Boundary terms in a cluster bound for the infinite-U Hubbard model on the chain at n = 2/3

Spin-½ electrons move on an infinite one-dimensional lattice, and the operators c are projected so that no site is doubly occupied. The bonds are j–(j+1). Each site has two bonds.

  H = −Σ_bonds t T_ij,

with T_ij = Σ_σ (c†_iσ c_jσ + h.c.) and n_i = n_i↑ + n_i↓. Here t = 1. There are n = 2/3 electrons per site, and e is the ground-state energy per site.

Take 6 consecutive sites, numbered 1 to 6. Which equalities between the means of equivalent operators raise its lower bound on e most, starting from equal weights?

Bounds are rounded outwards (lower ones down, upper ones up). Gaps and percentages come from the printed numbers.

Averaging a ground state over the lattice's symmetries keeps its energy and gives equivalent terms equal means. So if a cluster operator h has the same total coefficient, for each type of term, as one cell of H − μ Σ n_i, then e − (2/3)μ = ⟨h⟩, which is at least the lowest level λ of h over all sectors of particle number and Sᶻ. Each bound has its own best μ, and a cluster's means refer to a mixture of the lowest states of h with the right density. The cluster has the bonds 12 23 34 45 56. Equal weights give
  h = −0.2(T_12 + T_23 + T_34 + T_45 + T_56) − μ[(1/6)(n_1 + n_2 + n_3 + n_4 + n_5 + n_6)],
and e ≥ −0.6098 at μ ≈ 1.49. The largest sector has 90 states. Some of the means that should agree are (uncertified)
  T_12 0.629, T_23 0.677, T_34 0.436;
  n_1 0.772, n_2 0.554, n_3 0.675.

Upper bounds come from trial states. Uncorrelated sites, filled at random, have energy 0. A Fermi sea with one fixed spin direction on each site (a net spin of 0.33 per site) gives e ≤ −0.5513. Matrix-product states of bond dimension 16 and 40 give e ≤ −0.5512 and −0.5513. A gap is the distance from a lower bound to −0.5513, relative to the energy 0.5513 gained over the uncorrelated sites.

If operators F and G are equivalent in the lattice, a multiple of F − G may be added to h, and the best one forces ⟨F⟩ = ⟨G⟩. Below, operators are averaged over the permutations generated by (1 6)(2 5)(3 4). For the five types of operator whose means disagree most, among simple ones on up to three orbitals, imposing just the most violated relation gives
  n_1 T_23 − n_2 T_34, with mean 0.353: e ≥ −0.5909;
  T_23 − T_34, with mean 0.241: e ≥ −0.6018;
  n_1 n_4 − n_2 n_5, with mean 0.223: e ≥ −0.5963;
  n_1 − n_2, with mean 0.218: e ≥ −0.5932;
  n_3 n_4 − n_2 n_3, with mean 0.149: e ≥ −0.6015.
Each step below makes such trials and keeps the best, reoptimizing all coefficients.
step | F | G | ⟨F⟩, ⟨G⟩ before | both after | lower bound | its rise as a share of the starting gap
1 | n_1 T_23 | n_2 T_34 | 0.660, 0.307 | 0.501 | −0.5909 | 32%
2 | T_34 | T_23 | 0.658, 0.551 | 0.573 | −0.5790 | 20%
3 | n_3 T_56 | n_2 T_45 | 0.402, 0.368 | 0.378 | −0.5787 | 0.5%
4 | n_1 n_2 | n_3 n_4 | 0.369, 0.348 | 0.361 | −0.5774 | 2.2%
5 | n_2 T_13 | n_3 T_24 | −0.127, −0.133 | −0.130 | −0.5774 | 0%

Steps 1, 3, 4 and 5 bring in operators that h did not contain. Rounded to three decimals, which removes step 5, the final certificate, at μ = 1.123, adds to h
  0.2(n_1 T_23 − n_2 T_34) + 0.067(T_34 − T_23) + 0.133(n_3 T_56 − n_2 T_45) + 0.115(n_1 n_2 − n_3 n_4).
With 0, 1, 2, … electrons the lowest levels are about 0.00, −0.54, −1.07, −1.289, −1.326, −1.309, −1.12. The proved minimum gives e ≥ −1.3261 + 1.123 × 2/3 ≥ −0.5775. Keeping more decimals of the minimum gives −0.5774.

Optimizing the weights of H's terms imposes 4 relations and gives −0.5774. Whole families, with S_i the spin at i and S_ij = ½ c†_i σ c_j + h.c. (σ being the Pauli matrices), add next to nothing to that. The trials were of T_ij, n_i n_j, S_i·S_j, n_k T_ij, S_k·S_ij, n_k n_i n_j and n_k S_i·S_j, alone and in combination.

Result: −0.5774 ≤ e ≤ −0.5513, a gap of 4.7%. The lower bound comes from step 5, as worked above.